Delsarte–Yudin bounds for 132 particles on the sphere S²¹ with the image-screened repulsion 1/r − 1/√(r² + 1.44)

N = 132 classical particles lie on the unit sphere in ℝ²², and r is the chord between two. The energy E sums 1/r − 1/√(r² + 1.44) over all 8646 pairs, and E₀ is its minimum.

Bounds are rounded outwards (lower ones down, upper ones up). Gaps come from the printed bounds.

Write 1/r − 1/√(r² + 1.44) as f(t), with t = x·y = 1 − r²/2. The zonal polynomials of S²¹ are P₁ = t, P₂ = (22t² − 1)/21, P₃ = (8t³ − t)/7, P₄ = (208t⁴ − 48t² + 1)/161, … By the addition theorem, each structure factor S_k = 1 + (1/66) Σ_pairs P_k(t) is a sum of squares. For h = Σ c_k P_k,
E = 8712 c₀ − 66 h(1) + Σ_pairs (f − h) + 66 Σ_(k≥1) c_k S_k,
so E₀ ≥ 8712 c₀ − 66 h(1) if h ≤ f and c₁, c₂, … ≥ 0.

Where should h touch f? The uniform moments are ⟨t^j⟩ = 0, 1/22, 0, 1/176, … If S₁ to S_m vanished, a particle's 131 partners would have Σ t^j = 132⟨t^j⟩ − 1 = −1, 5, −1, −1/4, … up to j = m. Rule m, the Gauss or Radau quadrature for these sums, puts w partners at each root t of a polynomial. As f's derivatives are nonnegative, its Hermite interpolant there is an h ≤ f. Each has c_k ≥ 0, and proves E₀ ≥ 66 Σ w f. The last column is the rule's own 1 + Σ w P_(m+1)(t), which no real configuration can make negative. All entries are calculated from the unrounded t and w.
m | polynomial | t (w) | f(t) | lower bound | S_(m+1)
1 | 131t + 1 | −0.008 (131) | 0.1665 | 1439.1 | −5.2
2 | (t + 1)(65t − 2) | −1 (4.88), 0.031 (126.12) | 0.07125, 0.1742 | 1472.8 | −4.4
3 | 109t² + 21t − 4 | −0.311 (38.41), 0.118 (92.59) | 0.1214, 0.1943 | 1495.06 | 0.81
At m = 4 the rule needs w = −1.3 at t = −1. Rule 3 has S₅ = 1.3, S₆ = 1.0, S₇ = 0.90, S₈ = 0.99, S₉ = 1.0, and nothing negative up to k = 16, so by duality those degrees add nothing.

For an explicit h of degree 3, round the nodes to −0.3, −0.3, 0.1, 0.1 (doubled where h is tangent). Calculated unrounded and shown to 6 decimals, f's divided differences are
order 0: 0.122655, 0.122655, 0.1898, 0.1898
order 1: 0.11538, 0.167863, 0.242619
order 2: 0.131208, 0.186889
order 3: 0.139202
h = 0.122655 + 0.11538(t + 0.3) + 0.131208(t + 0.3)² + 0.139202(t + 0.3)²(t − 0.1)
= 0.167825 + 0.198281t + 0.200809t² + 0.139202t³
= 0.176953 + 0.215681 P₁ + 0.191681 P₂ + 0.121801 P₃.
Here f − h = (t + 0.3)²(t − 0.1)² f⁽⁴⁾(ξ)/24 ≥ 0, h(1) = 0.70612 and E₀ ≥ 1495.0.

The best of 66 numerical descents has, numerically, 132 inequivalent sites, with t from −0.499 to 0.266. Its verified energy gives 1495.06 ≤ E₀ ≤ 1496.21. Random positions average 1539.98, so the correlation energy (the amount that the upper bound saves) is 43.77. Relative to the correlation energy, the gap is 130% at degree 1, 53% at 2 and 2.6% at 3.

Of the remaining gap of 1.15, Σ (f − h) supplies 88.4% (all shares are uncertified, and from unrounded values). Here the trial's pairs are assigned to the relaxed optimum's nearest shell in t:
r | partners, relaxed | partners, trial | share of gap
1.328 | 92.6 | 94.76 | 58.1%
1.619 | 38.4 | 36.24 | 30.3%
The S_k supply 11.6%. Forbidding P_k at degree 3 adds the last column to the relative gap. A 0 means zero within the solvers' tolerance.
k | c_k | relaxed S_k | trial S_k | share of gap | loss
1 | 0.216 | 0 | 2.2×10⁻⁸ | under 0.1% | 1200%
2 | 0.194 | 0 | 0.00030 | 0.3% | 128%
3 | 0.125 | 0 | 0.016 | 11.3% | 51%

No slack term can exceed the gap, so a ground state has every r ≥ 0.38 (by interval bounds on the last f − h; the trial's least is 1.211) and S₁ ≤ 1.15/(66c₁) ≤ 0.081, or |Σx| ≤ 3.3.